Casimir bounds for Ni₁₄Cu₂ as a polyhedron of 8 triangles, 4 quadrilaterals and 4 pentagons

Sites 1…5, 7…15 are Ni²⁺ (s = 1); sites 6, 16 are Cu²⁺ (s = 1/2). H = Σ J Sᵢ·Sⱼ over 30 bonds (model values, cm⁻¹):
J = 60 on 2–16, 5–6, 6–7, 6–9, 6–10, 11–16, 14–16, 15–16
J = 12 on the path 1–2–…–5, the path 7–8–…–15, 1–3, 1–15, 2–11, 3–5, 4–10, 5–7, 7–15, 8–13, 9–13, 12–14
Bound E₀, the lowest of its 1.9×10⁷ energies, by splitting H into solvable pieces.

Bounds are rounded outwards (lower ones down, upper ones up). Gaps, the slack and its shares come from the printed numbers.

If H is a sum of pieces, E₀ is at least the sum of their lowest eigenvalues. S(A) sums the spins on the sites A, so S(A)² = Σ s(s+1) + 2Σ Sᵢ·Sⱼ. Two such spins of sizes a and b, coupled to c (written a ⊗ b → c), have S(A)·S(B) = [c(c+1) − a(a+1) − b(b+1)]/2. Images are under the 4 symmetries generated by (1 4)(2 5)(6 16)(7 11)(8 12)(9 14)(10 15) and (1 8)(2 9)(3 13)(4 12)(5 14)(6 16)(7 15)(10 11).

Minimizing each bond, E₀ ≥ −22×12×1×(1 + 1) − 8×60×(1/2)×(1 + 1) = −1008. That would need S₃·S(1,2,4,5) = −4×2 = −8, below its minimum −5.

A star is a site with some of its neighbours. A linear program shares the couplings among stars:
  6 S₂·S(1,3,11,16) ≥ −6×1×(7/2 + 1) = −27; likewise S₅·S(3,4,6,7), S₉·S(6,8,10,13) and S₁₄·S(12,13,15,16)
  6 S₃·S(1,2,4,5) ≥ −6×1×(4 + 1) = −30; likewise S₁₃·S(8,9,12,14)
  54 S₆·S(5,7,9,10) ≥ −54×(1/2)×(4 + 1) = −135; likewise S₁₆·S(2,11,14,15)
  6 S₇·S(5,6,8,15) ≥ −6×1×(7/2 + 1) = −27; likewise S₁₀·S(4,6,9,11), S₁₁·S(2,10,12,16) and S₁₅·S(1,7,14,16)
  6 S₁·S(2,3,15) ≥ −6×1×(3 + 1) = −24; likewise S₄·S(3,5,10), S₈·S(7,9,13) and S₁₂·S(11,13,14)
Pairs in several pieces get their full J: 2×6 = 12 on 1–2, 1–3, 1–15, 2–3, 2–11, 7–15; 54 + 6 = 60 on 2–16, 6–7 (and pairs equivalent by symmetry). So E₀ ≥ −4×27 − 2×30 − 2×135 − 4×27 − 4×24 = −642. No weights do better: ⟨Sᵢ·Sⱼ⟩ = −1.125 on 1–2; −1.5 on 1–3; −1.375 on 1–15; −1 on 2–3, 7–15; −1.625 on 2–11; −0.75 on 2–16; −0.5 on 6–7 (and images) obeys all such inequalities at this energy. But it makes S(2,11,16)² = 4.75 + 2×(−1.625 − 0.75 − 0.5) = −1, below its minimum 0.75.

Adding triangles:
  48 S₆·S(5,7,9,10) ≥ −48×(1/2)×(4 + 1) = −120; likewise S₁₆·S(2,11,14,15)
  6 S(1,2,3)² ≥ 0; likewise S(3,4,5)², S(8,9,13)² and S(12,13,14)²
  6 S(2,11,16)² ≥ 6×(1/2)×(3/2) = 4.5; likewise S(5,6,7)², S(6,9,10)² and S(14,15,16)²
  6 S₇·S(8,15) ≥ −6×1×(2 + 1) = −18; likewise S₁₀·S(4,11), S₁₁·S(10,12) and S₁₅·S(1,7)
  6 S₁·S₁₅ ≥ −6×1×(1 + 1) = −12; likewise S₄·S₁₀, S₇·S₈ and S₁₁·S₁₂
Pairs in several pieces get their full J: 2×6 = 12 on 1–15, 7–15; 48 + 12 = 60 on 2–16, 6–7 (and pairs equivalent by symmetry). Subtract the squares' s(s+1) terms, 24×0.75 + 120×2 = 258. So E₀ ≥ −2×120 + 4×4.5 − 4×18 − 4×12 − 258 = −600. Bicliques such as S(1,16)·S(2,15) gain nothing.

S(A)², S(B)² and S(A)·S(B) commute, so mixed pieces are solvable too, bonded or not:
  −(24/7) S(2,11)·S(14,15,16) + (6/7) S(2,11)² + (12/7) S(14,15,16)² is least at 2 ⊗ 3/2 → 7/2: −(24/7)×3 + (6/7)×6 + (12/7)×(15/4) = 9/7 [4 images]
  54 S₆·S(5,7,9,10) + (24/7) S(5,7,9,10)² is least at 1/2 ⊗ 3 → 5/2: 54×(−2) + (24/7)×12 = −468/7 [2 images]
  6 S₇·S(6,8,15) ≥ −6×1×(5/2 + 1) = −21; likewise S₁₀·S(4,6,11), S₁₁·S(10,12,16) and S₁₅·S(1,7,16)
  6 S(1,2,3)² ≥ 0; likewise S(3,4,5)², S(8,9,13)² and S(12,13,14)²
  6 S₁·S₁₅ ≥ −6×1×(1 + 1) = −12; likewise S₄·S₁₀, S₇·S₈ and S₁₁·S₁₂
  6 S₂·S₁₆ ≥ −6×(1/2)×(1 + 1) = −6; likewise S₅·S₆, S₆·S₉ and S₁₄·S₁₆
Pairs in several pieces get their full J: 2×6 = 12 on 1–15, 7–15; 48/7 + 24/7 + 12/7 = 12 on 2–11; 48/7 − 2×24/7 = 0 on 2–14, 2–15, 7–10; 54 + 6 + 24/7 − 24/7 = 60 on 2–16, 6–7 (and pairs equivalent by symmetry). Subtract the squares' s(s+1) terms, 120×2 + (48/7)×(3/4) = 1716/7. So E₀ ≥ 4×9/7 − 2×468/7 − 4×21 − 4×12 − 4×6 − 1716/7 = −3708/7.

Any state's mean energy bounds E₀ from above. A collinear state with 2, 4, 6, 8, 11, 14, 15 down frustrates 1–3, 2–11, 3–5, 5–7, 9–10, 9–13, 12–13, 14–15 and gives −8×30 − 14×12 + 8×12 = −312. In a coupled state Sᵢ acts as gᵢS(A) (projection theorem), with g = 1 at first. Joining A to B adds the energy K times the product S(A)·S(B), where K = Σ J gᵢgⱼ over the bonds between them:
  Align S(2,15) to 2: g = 1/2.
  Align S(7,9) to 2: g = 1/2.
  Align S(11,14) to 2: g = 1/2.
  S₁ with S(2,15), 1 ⊗ 2 → 1: product (2 − 2 − 6)/2 = −3, K = 2×12×(1/2) = 12, energy −36; g scales by (2 − 3)/2 = −1/2 and 3/2.
  S(11,14) with S₁₂, 2 ⊗ 1 → 1: product (2 − 6 − 2)/2 = −3, K = 2×12×(1/2) = 12, energy −36; g scales by (6 − 3)/2 = 3/2 and −1/2.
  S₃ with S₅, 1 ⊗ 1 → 1: product (2 − 2 − 2)/2 = −1, K = 12, energy −12; g scales by 1/2 and 1/2.
  S(1,2,15) with S(11,12,14), 1 ⊗ 1 → 2: product (6 − 2 − 2)/2 = 1, K = 2×12×(3/4)×(3/4) = 13.5, energy 13.5; g scales by 1/2 and 1/2.
  S(3,5) with S₁₀, 1 ⊗ 1 → 2: product (6 − 2 − 2)/2 = 1, K = 0, energy 0; g scales by 1/2 and 1/2.
  S(1,2,11,12,14,15) with S₁₆, 2 ⊗ 1/2 → 3/2: product (3.75 − 6 − 0.75)/2 = −1.5, K = 4×60×(3/8) = 90, energy −135; g scales by (6 − 1.5)/3.75 = 6/5 and −1/5.
  S(3,5,10) with S₄, 2 ⊗ 1 → 1: product (2 − 6 − 2)/2 = −3, K = 2×12×(1/4) + 12×(1/2) = 12, energy −36; g scales by (6 − 3)/2 = 3/2 and −1/2.
  S(3,4,5,10) with S(7,9), 1 ⊗ 2 → 3: product (12 − 2 − 6)/2 = 2, K = 12×(3/8)×(1/2) + 12×(1/2)×(3/4) = 6.75, energy 13.5; g scales by (2 + 2)/12 = 1/3 and 2/3.
  S(1,2,11,12,14,15,16) with S₈, 3/2 ⊗ 1 → 5/2: product (8.75 − 3.75 − 2)/2 = 1.5, K = 0, energy 0; g scales by (3.75 + 1.5)/8.75 = 3/5 and 2/5.
  S(1,2,8,11,12,14,15,16) with S₁₃, 5/2 ⊗ 1 → 5/2: product (8.75 − 8.75 − 2)/2 = −1, K = 12×(2/5) + 12×(−9/50) + 12×(27/100) = 5.88, energy −5.88; g scales by (8.75 − 1)/8.75 = 31/35 and 4/35.
  S(3,4,5,7,9,10) with S₆, 3 ⊗ 1/2 → 5/2: product (8.75 − 12 − 0.75)/2 = −2, K = 60×(1/8) + 2×60×(1/3) + 60×(1/4) = 62.5, energy −125; g scales by (12 − 2)/8.75 = 8/7 and −1/7.
  S(1,2,8,11…16) with S(3…7,9,10), 5/2 ⊗ 5/2 → 0: product (0 − 8.75 − 8.75)/2 = −8.75, K = 12×(−279/1750)×(1/7) + 12×(1/7)×(837/3500) + 2×12×(62/175)×(8/21) + 12×(837/3500)×(2/7) + 12×(4/35)×(8/21) + 12×(837/3500)×(8/21) = 1017/175, energy −50.85.
So E₀ ≤ −3×36 − 12 + 2×13.5 − 135 − 5.88 − 125 − 50.85 = −409.73, with S = 0.

method | certified E₀ | relative gap to −445.61
30 bonds | ≥ −1008.00 | 126%
+ 148 stars | ≥ −642.00 | 44%
+ 8 triangles | ≥ −600.00 | 35%
+ 4 bicliques | ≥ −600.00 | 35%
22 pieces as above | ≥ −529.72 | 19%
best mixed pieces found on pairs, ≤ 6 connected sites, stars or bicliques (0.6 s) | ≥ −493.26 | 11%
SDP, ⟨O†O⟩ ≥ 0 for O linear in the spins (36 moments, <0.1 s) | ≥ −766.78 | 72%
SDP, O quadratic (1856 moments, 5 s) | ≥ −458.87 | 3.0%
collinear | ≤ −312.00 | 30%
coupled | ≤ −409.73 | 8.1%
matrix-product state (80 multiplets kept, S = 0, 2 s) | ≤ −445.61 | 0

Uncertified ⟨Sᵢ·Sⱼ⟩, averaged over images, in the matrix-product state (coupled state in brackets): −1.148 (−1.233) on 1–2, −0.375 (−0.193) on 1–3, −1.351 (−1.420) on 1–15, −0.708 (−0.487) on 2–3, 0.683 (0.563) on 2–11, −0.581 (−0.510) on 2–16, −0.574 (−0.573) on 6–7, −1.214 (−0.698) on 7–15. The last split's slack, −445.61 + 529.72 = 84.11, divides among its pieces by how far their means in that state (from unrounded correlations) exceed their minima:
piece | mean | minimum | share with images
6 S(1,2,3)² | 9.2 | 0 | 44%
6 S₁·S₁₅ | −8.1 | −12 | 19%
−(24/7) S(2,11)·S(14,15,16) + (6/7) S(2,11)² + (12/7) S(14,15,16)² | 4.1 | 9/7 | 13%
6 S₂·S₁₆ | −3.5 | −6 | 12%
6 S₇·S(6,8,15) | −18.8 | −21 | 10%
54 S₆·S(5,7,9,10) + (24/7) S(5,7,9,10)² | −66.07 | −468/7 | 2%